An expectation value from energy bounds for a three-term power-law potential in three dimensions

(a) A particle in three dimensions has H = −∇² + V with V = r³/4 + r/4 − 4/r (ħ²/2m = 1). E₀ is its lowest energy. Enclose ⟨1/r⟩₀, the average in the eigenstate of energy E₀.
(b) As in (a), with V = r³/2 + r/4 − 4/r.
(c) As in (a), with V = 4r³ + r/4 − 4/r.

Bounds are rounded outwards (lower ones down, upper ones up). Gaps and percentages come from the rounded numbers as printed.

(a) The ground state has no node, so work among radial states. Here ∇²ψ = ψ″ + 2ψ′/r, with weight r².

If H + λO ≥ e, then E₀ + λ⟨O⟩₀ ≥ e. With an upper bound on E₀, each sign of λ bounds ⟨O⟩₀ from one side. Here O = 1/r. Take ψ = (1 + 11r/12)φ with φ = e^(−11r/4), so that ψ′/φ = −121r/48 − 11/6. Averaging over the normalized φ², ⟨rⁿ⁺¹⟩/⟨rⁿ⟩ = 2(n + 3)/11, so ⟨1/r⟩ = 11/4, ⟨r⟩ = 6/11, ⟨r²⟩ = 48/121, ⟨r³⟩ = 480/1331, ⟨r⁴⟩ = 5760/14641 and ⟨r⁵⟩ = 80640/161051. Then
  norm = ⟨121r²/144 + 11r/6 + 1⟩ = 1/3 + 1 + 1 = 7/3
  kinetic = ⟨14641r²/2304 + 1331r/144 + 121/36⟩ = 121/48 + 121/24 + 121/36 = 1573/144
  potential = ⟨121r⁵/576 + 11r⁴/24 + 265r³/576 + 11r²/24 − 28r/9 − 22/3 − 4/r⟩ = 140/1331 + 240/1331 + 1325/7986 + 2/11 − 56/33 − 22/3 − 11 = −51635/2662
and E₀ ≤ (1573/144 − 51635/2662)/(7/3) < −3.631. That decimal is used below.

For real W(r), integrating ‖ψ′ + Wψ‖² by parts gives H = A†A + U, with A = d/dr + W and U = V + div W − W², where div W = W′ + 2W/r (it is enough to treat ψ that vanish near r = 0). As A†A ≥ 0, H ≥ inf U, and a number lies under U if the difference can be written with no negative term.

With λ = 1, V becomes r³/4 + r/4 − 3/r. For W = r/4 + 3/2,
  div W = 3/4 + 3/r and W² = r²/16 + 3r/4 + 9/4
  U = r³/4 − r²/16 − r/2 − 3/2
  U + 11/6 = r³/4 − r²/16 − r/2 + 1/3 = (r − 1)²(r/4 + 1/4) + (3/16)(r − 2/3)² ≥ 0
so H + O ≥ −11/6 > −1.84. Hence ⟨O⟩₀ ≥ (−11/6 + 3.631) = 5393/3000 > 1.79.

With λ = −1/3, V becomes r³/4 + r/4 − 13/(3r). For W = r/8 + 13/6,
  div W = 3/8 + 13/(3r) and W² = r²/64 + 13r/24 + 169/36
  U = r³/4 − r²/64 − 7r/24 − 311/72
  U + 89/20 = r³/4 − r²/64 − 7r/24 + 47/360 = (r − 2/3)²(r/4 + 191/672) + (15/448)(r − 16/45)² ≥ 0
so H − (1/3)O ≥ −89/20 = −4.45. Hence ⟨O⟩₀ ≤ (−89/20 + 3.631)/(−1/3) = 2457/1000 < 2.46.

So 1.79 ≤ ⟨1/r⟩₀ ≤ 2.46, a gap of 32% of the observable's standard deviation (2.09). Numerically (uncertified) ⟨1/r⟩₀ ≈ 2.144. On the same scale the lower bound misses it by 17%, and the upper by 15%.

(b) Take ψ = (1 + 3r/2)φ with φ = e^(−3r), so that ψ′/φ = −9r/2 − 3/2. Averaging over the normalized φ², ⟨rⁿ⁺¹⟩/⟨rⁿ⟩ = (n + 3)/6, so ⟨1/r⟩ = 3, ⟨r⟩ = 1/2, ⟨r²⟩ = 1/3, ⟨r³⟩ = 5/18, ⟨r⁴⟩ = 5/18 and ⟨r⁵⟩ = 35/108. Then
  norm = ⟨9r²/4 + 3r + 1⟩ = 3/4 + 3/2 + 1 = 13/4
  kinetic = ⟨81r²/4 + 27r/2 + 9/4⟩ = 27/4 + 27/4 + 9/4 = 63/4
  potential = ⟨9r⁵/8 + 3r⁴/2 + 17r³/16 + 3r²/4 − 35r/4 − 12 − 4/r⟩ = 35/96 + 5/12 + 85/288 + 1/4 − 35/8 − 12 − 12 = −3895/144
and E₀ ≤ (63/4 − 3895/144)/(13/4) = −1627/468 < −3.476. That decimal is used below.

With λ = 1, V becomes r³/2 + r/4 − 3/r. For W = r/3 + 3/2,
  div W = 1 + 3/r and W² = r²/9 + r + 9/4
  U = r³/2 − r²/9 − 3r/4 − 5/4
  U + 5/3 = r³/2 − r²/9 − 3r/4 + 5/12 = (r − 3/4)²(r/2 + 37/288) + (49/96)(r − 23/28)² ≥ 0
so H + O ≥ −5/3 > −1.67. Hence ⟨O⟩₀ ≥ (−5/3 + 3.476) = 1357/750 > 1.80.

With λ = −1, V becomes r³/2 + r/4 − 5/r. For W = r/6 + 5/2,
  div W = 1/2 + 5/r and W² = r²/36 + 5r/6 + 25/4
  U = r³/2 − r²/36 − 7r/12 − 23/4
  U + 325/54 = r³/2 − r²/36 − 7r/12 + 29/108 = (r − 2/3)²(r/2 + 29/48) + 5r²/144 ≥ 0
so H − O ≥ −325/54 > −6.02. Hence ⟨O⟩₀ ≤ (−325/54 + 3.476)/(−1) = 8581/3375 < 2.55.

So 1.80 ≤ ⟨1/r⟩₀ ≤ 2.55, a gap of 35% of the observable's standard deviation (2.13). Numerically (uncertified) ⟨1/r⟩₀ ≈ 2.209. On the same scale the lower bound misses it by 19%, and the upper by 16%.

(c) Take ψ = (1 + 4r)φ with φ = e^(−4r), so that ψ′/φ = −16r. Averaging over the normalized φ², ⟨rⁿ⁺¹⟩/⟨rⁿ⟩ = (n + 3)/8, so ⟨1/r⟩ = 4, ⟨r⟩ = 3/8, ⟨r²⟩ = 3/16, ⟨r³⟩ = 15/128, ⟨r⁴⟩ = 45/512 and ⟨r⁵⟩ = 315/4096. Then
  norm = ⟨16r² + 8r + 1⟩ = 3 + 3 + 1 = 7
  kinetic = ⟨256r²⟩ = 48
  potential = ⟨64r⁵ + 32r⁴ + 8r³ + 2r² − 255r/4 − 32 − 4/r⟩ = 315/64 + 45/16 + 15/16 + 3/8 − 765/32 − 32 − 16 = −4023/64
and E₀ ≤ (48 − 4023/64)/7 = −951/448 < −2.122. That decimal is used below.

With λ = 2, V becomes 4r³ + r/4 − 2/r. For W = 23r/12 + 2/3 + 7/(120r),
  div W = 23/4 + 4/(3r) + 7/(120r²) and W² = 529r²/144 + 23r/9 + 481/720 + 7/(90r) + 49/(14400r²)
  U = 4r³ − 529r²/144 − 83r/36 + 3659/720 − 67/(90r) + 791/(14400r²)
  r²(U − 83/40) = 4r⁵ − 529r⁴/144 − 83r³/36 + 433r²/144 − 67r/90 + 791/14400 = (r − 3/4)²[4r(r − 1/6)² + (25425/7168)(r − 112/675)² + 7271r²/64512] + 901r²/518400 + 569r/345600 ≥ 0
so H + 2O ≥ 83/40 > 2.07. Hence ⟨O⟩₀ ≥ (83/40 + 2.122)/2 = 4197/2000 > 2.09.

With λ = −2, V becomes 4r³ + r/4 − 6/r. For W = r/2 + 3,
  div W = 3/2 + 6/r and W² = r²/4 + 3r + 9
  U = 4r³ − r²/4 − 11r/4 − 15/2
  U + 135/16 = 4r³ − r²/4 − 11r/4 + 15/16 = (r − 1/2)²(4r + 15/4) ≥ 0
so H − 2O ≥ −135/16 > −8.44. Hence ⟨O⟩₀ ≤ (−135/16 + 2.122)/(−2) = 12631/4000 < 3.16.

So 2.09 ≤ ⟨1/r⟩₀ ≤ 3.16, a gap of 45% of the observable's standard deviation (2.37). Numerically (uncertified) ⟨1/r⟩₀ ≈ 2.593. On the same scale the lower bound misses it by 21%, and the upper by 24%.